A lower bound from overlapping impurity models for an eight-site piece of the triangular lattice in the Hubbard model

The sites, with one orbital each, lie on a triangular grid:

 1   2       3
   4   5   6   7
         8

The 11 nearest-neighbour bonds are 1–2, 4–5–6–7, 1–4, 2–4, 2–5, 3–6, 3–7, 5–8 and 6–8. The Hamiltonian is H = −t Σ hᵢⱼ + U Σ nᵢ↑nᵢ↓, where hᵢⱼ = Σσ (c†ᵢσ cⱼσ + h.c.) hops along a bond. Here t = −1 and U = 2, so energies are in units of |t|.

We bound E₀, the lowest energy of this finite lattice model with nine electrons, by writing H as small impurity models plus free electrons.

Bounds are rounded outwards (lower ones down, upper ones up). Gaps and their percentages come from the printed numbers.

The one-electron levels are −1.915, −1.437, −1 (twice), −0.558, 0.834, 2.102 and 2.973, so nine free electrons leave an open shell, with one in the orbital at −0.558. The best determinant found gives −6.330 and a Lanczos vector of spin 1/2 over 3920 determinants gives E₀ ≤ −6.725. The difference, 0.395, serves as the correlation energy.

Let P be the spin-summed density matrix of free electrons at a temperature τ. For τ = 0.7, the best of seven tried for single sites, the chemical potential is 0.06 and the occupations, each rounded from its full value, are 1.89, 1.79, 1.64 (×2), 1.41, 0.50, 0.10 and 0.03. In P, site i is tied to just one other orbital, its bath fᵢ ∝ Σ Pᵢⱼcⱼ over j ≠ i. Since 2n↑n↓ = (n − 1)² + (n − 1), we take from H, for each site, the two-orbital piece (nᵢ − 1)² − vΣσ(c†ᵢσfᵢσ + h.c.) + a(nᵢ − 1) + b(Σσ f†ᵢσfᵢσ − 1), with fᵢ normalized. What remains has no interaction, and the lowest energies of all the parts add up to a lower bound, although the fᵢ overlap. A piece's lowest energy is taken over all electron numbers. Below, fᵢ is row i of 100P, rounded and without its smallest entries, for the first of the equivalent sites; v, a and b are tuned; and the slack is the piece's mean in the symmetry-averaged trial state less its bound.

sites | fᵢ ∝ | v | a | b | energy ≥ | slack
1 | −44c₂ − 44c₄ + 9c₈ + 7c₆ + 3c₅ | 0.35 | 0.17 | 0.26 | −0.3628 | 0.079
2, 4 | −47c₄ − 44c₁ − 36c₅ + 5c₈ + 4c₆ | 0.54 | −0.09 | 0.51 | −0.7535 | 0.071
3, 7 | −53c₇ − 43c₆ + 7c₈ + 6c₅ | 0.51 | −0.03 | 0.39 | −0.6667 | 0.045
5 | −47c₈ − 38c₆ − 36c₂ − 36c₄ + 6c₃ + 6c₇ + 3c₁ | 0.58 | 0.19 | 0.57 | −0.7882 | 0.088
6 | −44c₈ − 43c₃ − 43c₇ − 38c₅ + 7c₁ + 4c₂ + 4c₄ | 0.65 | 0.15 | 0.71 | −0.9466 | 0.056
8 | −47c₅ − 44c₆ + 9c₁ + 7c₃ + 7c₇ + 5c₂ + 5c₄ | 0.44 | 0.23 | 0.36 | −0.5150 | 0.063

The 8 pieces add up to at least −5.453. H's one-body matrix less theirs has eigenvalues e = −1.462, −1.027, −0.430, −0.425, −0.422, −0.416, −0.238 and 0.221, and the remainder is Σ e(n − 1) over those orbitals, plus (U/2)(9 − 8) = 1. With 9 electrons Σ e(n − 1) is at least −2.911, so E₀ ≥ 1 − 2.911 − 5.453 = −7.364. The 8 pieces' slacks add up to 0.518, which is 81% of the 0.639 between this and the upper bound.

With P unrounded, τ sets how far the baths reach. A piece can also be a bond with its baths (orthogonalized to it and each other), any one-body terms and tuned shares of U. Each bound is found and verified in about 0.2 s for sites and 1 s for bonds, and gaps are shares of the correlation energy.

τ | neighbours' share of Σ Pᵢⱼ², i ≠ j | E₀ ≥ from 8 sites | gap | E₀ ≥ from 11 bonds | gap
0.1 | 92% | −7.497 | 195% | −6.995 | 68%
0.2 | 93% | −7.426 | 177% | −6.985 | 66%
0.3 | 93% | −7.412 | 174% | −6.969 | 62%
0.5 | 96% | −7.365 | 162% | −6.950 | 57%
0.7 | 98% | −7.327 | 152% | −6.953 | 58%
1 | 99% | −7.335 | 154% | −6.968 | 62%
2 | >99.9% | −7.416 | 175% | −7.003 | 70%

At τ = 0.5, the 14 connected triples with their baths (up to six orbitals, 30 s) give E₀ ≥ −6.780, a gap of 14%. Without baths, the bounds and gaps are −9.193 (625%) for sites, −8.476 (443%) for bonds, −7.433 (179%) for triples and −7.004 (71%) for connected sets of four. At best, −6.780 ≤ E₀ ≤ −6.725. At other U, the best of those temperatures give:

U | best determinant | E₀ ≤ | τ | E₀ ≥ from sites | gap | τ | E₀ ≥ from bonds | gap
0.5 | −10.0136 | −10.0382 | 0.5 | −10.1787 | 571% | 0.3 | −10.0753 | 151%
1 | −8.775 | −8.874 | 0.5 | −9.145 | 274% | 0.5 | −8.962 | 89%
4 | −1.832 | −3.080 | 1 | −4.318 | 99% | 1 | −3.615 | 43%
8 | 4.165 | 2.580 | 2 | 0.545 | 128% | 2 | 1.727 | 54%